A bulk donor with Rashba coupling, in an in-plane Zeeman field

In effective atomic units, H = ½p² + 0.4(σ_xp_y − σ_yp_x) − 0.2σ_x − 1/r, with Pauli matrices σ. Enclose E, the lowest level with odd parity under x → −x combined with σ_x and odd parity in z, in the 3D continuum.

Bounds are rounded outwards (lower ones down, upper ones up). Gaps and percentages come from the printed numbers.

Without the attraction, H₀ has the lowest band ½p² − √((0.4p_y − 0.2)² + (0.4p_x)²). At its minimum the spin lies along the field, and the energy is E₀ = −0.4²/2 − 0.2 = −0.28. Below, a label (m, spin) stands for its normalized projection on the mirror sector.

Absorbing the coupling into a matrix gauge field costs at most (0.16 + 0.16)/2, so the diamagnetic inequality in z > 0 gives E ≥ −0.125 − 0.16 − 0.2 = −0.485. Giving 0.275p² to the attraction puts its lowest level in this sector, n = 2, at −0.125/0.55. Then the band of H₀ − 0.275p² starts at −0.4²/0.9 − 0.2 = −17/45. Together, E ≥ −0.60506. From above, the trial function r e^(−λr) with nℓ, m, spin = 2p, 0, ↑ has ⟨H⟩ = 0.5λ² − 0.5λ + 0.2, and λ = 0.5 gives E ≤ 0.075.

To prove E ≥ ε, show that H − ε has no negative eigenvalue. For a share t of the kinetic energy, write H − ε = [t(p² + λ²)/2 − 1/r] + W. The bracket is diagonal in the Sturmians, which are Coulomb functions with the common exponent λ and ⟨1/r⟩ = 1. Its entries are tλn − 1, with n = radial nodes + ℓ + 1, so only the first few are negative. If W ≥ 0, then W ≥ WP(PWP)⁻¹PW for any projector P (Aronszajn), and with P on a few Sturmians that leaves a finite matrix. For one function φ, with w = ⟨s, Wφ⟩ on each Sturmian s, the determinant changes sign, so that one negative eigenvalue is lifted, if ⟨φ, Wφ⟩ + Σw²/(tλn − 1) < 0. Sturmians left out of a table have w = 0.

Take t = 0.45, λ = 0.8 and ε = −0.49. Then the band of H₀ − 0.225p² starts at −0.4²/1.1 − 0.2 = −19/55. That is at least ε + tλ²/2 = −0.346, so W ≥ 0. For the single Sturmian φ with nℓ, m, spin = 2p, 0, ↑,
  Wφ = [0.88/r + 0.17 + 0.4(σ_xp_y − σ_yp_x) − 0.2σ_x]φ.
The table has each operator's element between s and φ at λ = 1. By scaling, w is their sum with the weights 0.17/0.8 = 0.2125, 0.4 and −0.2/0.8 = −0.25, plus 0.88 for s = φ.
s (nℓ, m, spin) | overlap | σ_xp_y − σ_yp_x | σ_x | w | tλn − 1 | w²/(tλn − 1)
2p, 0, ↑ | 2 | 0 | −2 | 1.805 | −0.28 | −11.64
3p, 0, ↑ | −1 | 0 | 1 | −0.4625 | 0.08 | 2.674
3d, 1, ↓ | 0 | −√2 | 0 | −0.5657 | 0.08 | 4.000
The last column and ⟨φ, Wφ⟩ = 1.805 add up to −3.2 < 0. That lifts the bracket's only negative entry, so E ≥ −0.49.

Now P takes all Sturmians with n ≤ N. The upper bound is Rayleigh–Ritz's in the same shells, with its own λ, and both are checked in interval arithmetic.
N | functions | λ | t | lower | upper | gap/binding | seconds, given λ
2 | 1 | 0.8 | 0.45 | −0.49 | 0.08 | 8.1 | 0.009
3 | 4 | 0.7 | 0.4 | −0.432 | −0.268 | 2.3 | 0.009
4 | 10 | 0.7 | 0.33 | −0.401 | −0.320 | 1.1 | 0.01
6 | 35 | 0.6 | 0.285 | −0.364 | −0.3460 | 0.25 | 0.02
8 | 84 | 0.6 | 0.25 | −0.3522 | −0.35001 | 0.031 | 0.02
11 | 220 | 0.6 | 0.24 | −0.350625 | −0.350578 | 6.7e-4 | 0.08
15 | 560 | 0.6 | 0.24 | −0.35059581 | −0.35059561 | 2.8e-6 | 0.5
The binding energy obeys 0.07059561 ≤ E₀ − E ≤ 0.07059581, and relative gaps use its lower end. The earlier lower bounds fall short of the best upper one by 190% (diamagnetic inequality), 360% (shared kinetic energy) and 197% (one-function projection).

Perturbation theory from −1/8 adds 0.2 at first order, and −0.16 (ℓ = 2) at second order. Its total, −0.085, is above the best upper bound by 376% of the binding energy.

Keeping only the lowest angular momenta, at N = 11 and the same λ, with t searched afresh:
max ℓ | its weight in ψ at N = 15 (uncertified) | lower | upper
1 | 0.0111 | −0.50 | 0.08
2 | 0.2802 | −0.435 | −0.269
3 | 0.3383 | −0.398 | −0.322
4 | 0.2151 | −0.377 | −0.339
5 | 0.0994 | −0.363 | −0.3466

The best Ritz function's moments (uncertified), with the first trial's in brackets, are ⟨1/r⟩ ≈ 0.142 (0.250), ⟨r⟩ ≈ 8.27 (5.00), ⟨σ_xp_y − σ_yp_x⟩ ≈ −0.458 (0) and ⟨σ_x⟩ ≈ 0.939 (−1.00).

Other levels, bounded the same way:
sector | level | lower | upper | level − E ≥ | ≤
even mirror parity, even in z | 1 | −0.820223 | −0.820222 | −0.469628 | −0.469626
odd mirror parity, even in z | 1 | −0.530659 | −0.530657 | −0.180064 | −0.180061
even mirror parity, odd in z | 1 | −0.416743 | −0.416742 | −0.066148 | −0.066146

The sector's lowest level of H + gσ_x is concave in g, and its slope is the mean ⟨σ_x⟩. So the chords between lower bounds at ±g and E ≤ −0.35059561 enclose that mean.
g | lower at g | lower at −g | mean ≥ | ≤
0.06 | −0.29555691 | −0.40765623 | 0.917 | 0.952
0.006 | −0.34497350 | −0.35623685 | 0.9370 | 0.9403
0.0006 | −0.35003271 | −0.35115909 | 0.93816 | 0.93914